Is Seidl's plan optimal for three electrons with a softened Coulomb repulsion?

On a continuous line, the unit cells from x = 0 to 8 have constant densities ρ = A 0.2, B 0.4, C 0.6, D 0.4, E 0.1, F 0.2, G 0.5, H 0.6. Pairs at distance d repel with w = 1/√(d² + 2.25). V is the least mean repulsion of any plan, a joint distribution of the 3 positions with density ρ.

Bounds on V are rounded outwards (lower ones down, upper ones up), and percentages come from the printed numbers. Numbers after “at least” are rounded down, and those after “within” up, as is the constant κ.

With ∫xρ = 12.9 and ∫x²ρ = 72.800, the mean d² of a pair is at most (72.800 − 166.41/3) = 17.33, which would need a fixed centre of mass. As w is falling and convex in d², V ≥ 0.677.

The running totals of ρ are 0.2, 0.6, 1.2, 1.6, 1.7, 1.9, 2.4, 3. Seidl's plan puts particles where they reach t, t + 1 and t + 2, for t uniform in (0, 1), moving linearly through
t | positions | repulsion, at the unrounded positions
0 | 0, 2.67, 6.2 | 0.744
0.2 | 1, 3, 6.6 | 0.829
0.4 | 1.5, 3.5, 7 | 0.838
0.6 | 2, 4, 7.33 | 0.854
0.7 | 2.17, 5, 7.5 | 0.835
0.9 | 2.5, 6, 7.83 | 0.865
1 | 2.67, 6.2, 8 | 0.868
Integrating over t gives V ≤ 0.832756. The plan would be optimal if w were convex in d, but w is concave below d ≈ 1.06. The tangent at d = 1.91 stays under w down to 0, and using it on that stretch makes w convex and gives V ≥ 0.832727. The two differ because neighbours come within 1.80.

A plan on cell centres becomes a continuous one, with the same distances, when all particles slide together across their cells. This one gives V ≤ 0.862:
probability | cells | d | repulsion, rounded
0.2 | ACG | 2, 6, 4 | 0.400 + 0.162 + 0.234 = 0.796
0.2 | BDG | 2, 5, 3 | 0.400 + 0.192 + 0.298 = 0.890
0.2 | BDH | 2, 6, 4 | 0.400 + 0.162 + 0.234 = 0.796
0.1 | CEH | 2, 5, 3 | 0.400 + 0.192 + 0.298 = 0.890
0.2 | CFH | 3, 5, 2 | 0.298 + 0.192 + 0.400 = 0.890
0.1 | CGH | 4, 5, 1 | 0.234 + 0.192 + 0.555 = 0.981

For a lower bound, take any plan and round each coordinate up or down at random, independently and without bias, to a mesh of spacing h. That adds a variance of h²/6 on average, so if w″ ≤ κ the repulsion rises by at most κh²/6 for each pair, or κh²/2 in all. Here w″ peaks at d² = 3.375, and κ = 0.06 suffices. Whatever the plan, each cell's weight goes equally to its ends, giving node occupations m. So for any potential u on the nodes, the rounded plan costs at least the mesh bound, Σmu + min(repulsion − Σu), minimized over all their configurations. For h = 1, with an optimal u rounded:
x = 0, 1, 2, 3, 4, 5, 6, 7, 8: m = 0.1, 0.3, 0.5, 0.5, 0.25, 0.15, 0.35, 0.55, 0.3; u = 0, 0.132, 0.316, 0.41, 0.32, 0.32, 0.357, 0.263, 0.132
Rounded down, Σmu is 0.8398 and the minimum is −0.0101, with particles at 2, 5 and 8.

Finer meshes, with upper bounds from sliding plans across cells of side h (the best of which stands for V in gap/V), give
h | nodes | mesh bound | κh²/2, rounded up | V ≥ | V ≤ | gap/V | time
1 | 9 | 0.829 | 0.030 | 0.799 | 0.862 | 7.6% | 0.01 s
1/2 | 17 | 0.8304 | 0.0075 | 0.8229 | 0.8401 | 2.1% | 0.01 s
1/4 | 33 | 0.8325 | 0.0019 | 0.8306 | 0.8344 | 0.46% | 0.02 s
1/8 | 65 | 0.83262 | 0.00047 | 0.83215 | 0.83323 | 0.13% | 0.04 s
1/16 | 129 | 0.832741 | 0.000118 | 0.832623 | 0.832859 | 0.028% | 0.2 s
1/32 | 257 | 0.832746 | 0.000030 | 0.832716 | 0.832785 | 0.0083% | 0.9 s

The best of these bounds are 0.832727 ≤ V ≤ 0.832756, so Seidl's plan is within 0.0035%, but not proved optimal. Changing the range in w = 1/√(d² + s), and taking the better of the mesh h = 1/16 and the bounds from Seidl's plan:
s | V ≥ | V ≤ | Seidl's plan | which is
0.25 | 0.9380 | 0.9381 | 0.9381 | optimal, as the tangent at d = 0.64 leaves w unchanged at all its distances
1 | 0.8926 | 0.8927 | 0.8927 | optimal, as the tangent at d = 1.28 leaves w unchanged at all its distances
6.25 | 0.707934 | 0.708008 | 0.708705 | too high by at least 0.098%
20.25 | 0.5138 | 0.5139 | 0.5192 | too high by at least 1.0%